Two electrons in an oblate quantum dot

Two electrons in a trap with frequencies 1, 1 and 1.2 have the relative Hamiltonian H = p² + ¼[x² + y² + 1.44z²] + λ/r on ℝ³, in oscillator units, with λ = 14. E₁ ≤ E₂ ≤ … are its singlet levels that are odd in z, with angular momentum 1 about that axis.

Bounds, including ρ, are rounded outwards (lower ones down, upper ones up). Gaps come from the printed numbers.

At λ = 0, the levels 1.2(i + ½) + (j + 1), with i odd and j = 1, 3, …, begin with 3.8 at (1, 1), 5.8 at (1, 3), 6.2 at (3, 1), 7.8 at (1, 5), 8.2 at (3, 3), 8.6 at (5, 1), 9.8 at (1, 7), 10.2 at (3, 5), 10.6 at (5, 3), 11 at (7, 1) and 11.8 at (1, 9). The tangent 14/r ≥ 21/3.37 − 7r²/3.37³ takes 0.7316 off each squared trap frequency, leaving modes 0.8417 and 0.5181. So E₁ ≥ 8.530 from 6.2315 + 1.5 × 0.8417 + 2 × 0.5181 and E₂ ≥ 9.566 from 6.2315 + 1.5 × 0.8417 + 4 × 0.5181.

Trial functions are rᵏ Y(l, m = 1) exp(−0.275r²), with θ the angle from the z axis and |l| ≤ k ≤ D. H sends rᵏ to [l(l + 1) − k(k + 1)]rᵏ⁻² + λrᵏ⁻¹ + (1.1k + 1.65)rᵏ + (−0.0525 + 0.11 cos²θ)rᵏ⁺², and between l = 2, 4 and 6, cos²θ has diagonal 3/7, 37/77, 27/55 and couplings √(8/147) and √(280/4719).

Levels rise with λ, and if Eₙ₊₁ ≥ ρ, a state with mean η < ρ and variance σ² proves Eₙ ≥ η − σ²/(ρ − η). So start from E₁₁ ≥ 11.8, and raise λ while the Ritz value of E₁₀ (D = 28) stays under that.
λ | Ritz values just below η | η − σ²/(ρ − η) | from here on
2.25 | 9.35, 10.48, 10.85, 11.25 | 11.6885 − (4.0×10⁻²²)/(11.8 − 11.6885) | E₁₀ ≥ 11.688
3.5 | 9.31, 9.76, 10.84, 11.21 | 11.6131 − (2.3×10⁻²¹)/(11.688 − 11.6131) | E₉ ≥ 11.613
4.75 | 9.30, 9.69, 10.17, 11.19 | 11.5575 − (9.6×10⁻²¹)/(11.613 − 11.5575) | E₈ ≥ 11.557
5.75 | 8.28, 9.60, 10.00, 10.50 | 11.4616 − (1.7×10⁻²⁰)/(11.557 − 11.4616) | E₇ ≥ 11.461
8.5 | 8.66, 9.21, 10.38, 10.82 | 11.3738 − (2.8×10⁻²⁴)/(11.461 − 11.3738) | E₆ ≥ 11.373
10.25 | 7.71, 9.19, 9.78, 10.86 | 11.3279 − (1.2×10⁻²³)/(11.373 − 11.3279) | E₅ ≥ 11.327
11.75 | 8.21, 9.63, 10.26 | 11.2623 − (3.0×10⁻²²)/(11.327 − 11.2623) | E₄ ≥ 11.262

At λ = 14, take ρ = 11.262. On the lowest three Ritz vectors, each negative eigenvalue μ of H − ρ against (H − ρ)² gives one of Lehmann's lower bounds ρ + 1/μ, from E₃ down. E₁'s gap is relative to its Coulomb shift 5.13.
D | functions | E₃ | E₂ | E₁ | σ² for E₁ | gap | time
4 | 4 | [9.00, 11.53] | [7.56, 10.85] | ≤ 8.969 | 0.19 | – | 6 ms
6 | 9 | [10.50, 10.98] | [10.13, 10.32] | [8.9236, 8.9266] | 0.0055 | 0.058% | 8 ms
8 | 16 | [10.943, 10.957] | [10.2826, 10.2875] | [8.925552, 8.925588] | 8.2×10⁻⁵ | 0.00070% | 10 ms
12 | 36 | [10.9562981, 10.9563002] | [10.28661568, 10.28661669] | [8.925576775, 8.925576779] | 6.2×10⁻⁹ | 7.8×10⁻⁸% | 20 ms
For E₁ alone, ρ = 9.566 would have served too. E₁'s trial state has weights 0.9497, 0.0494, 0.0009 in l = 2, 4, 6, and under 0.0001 in each other l.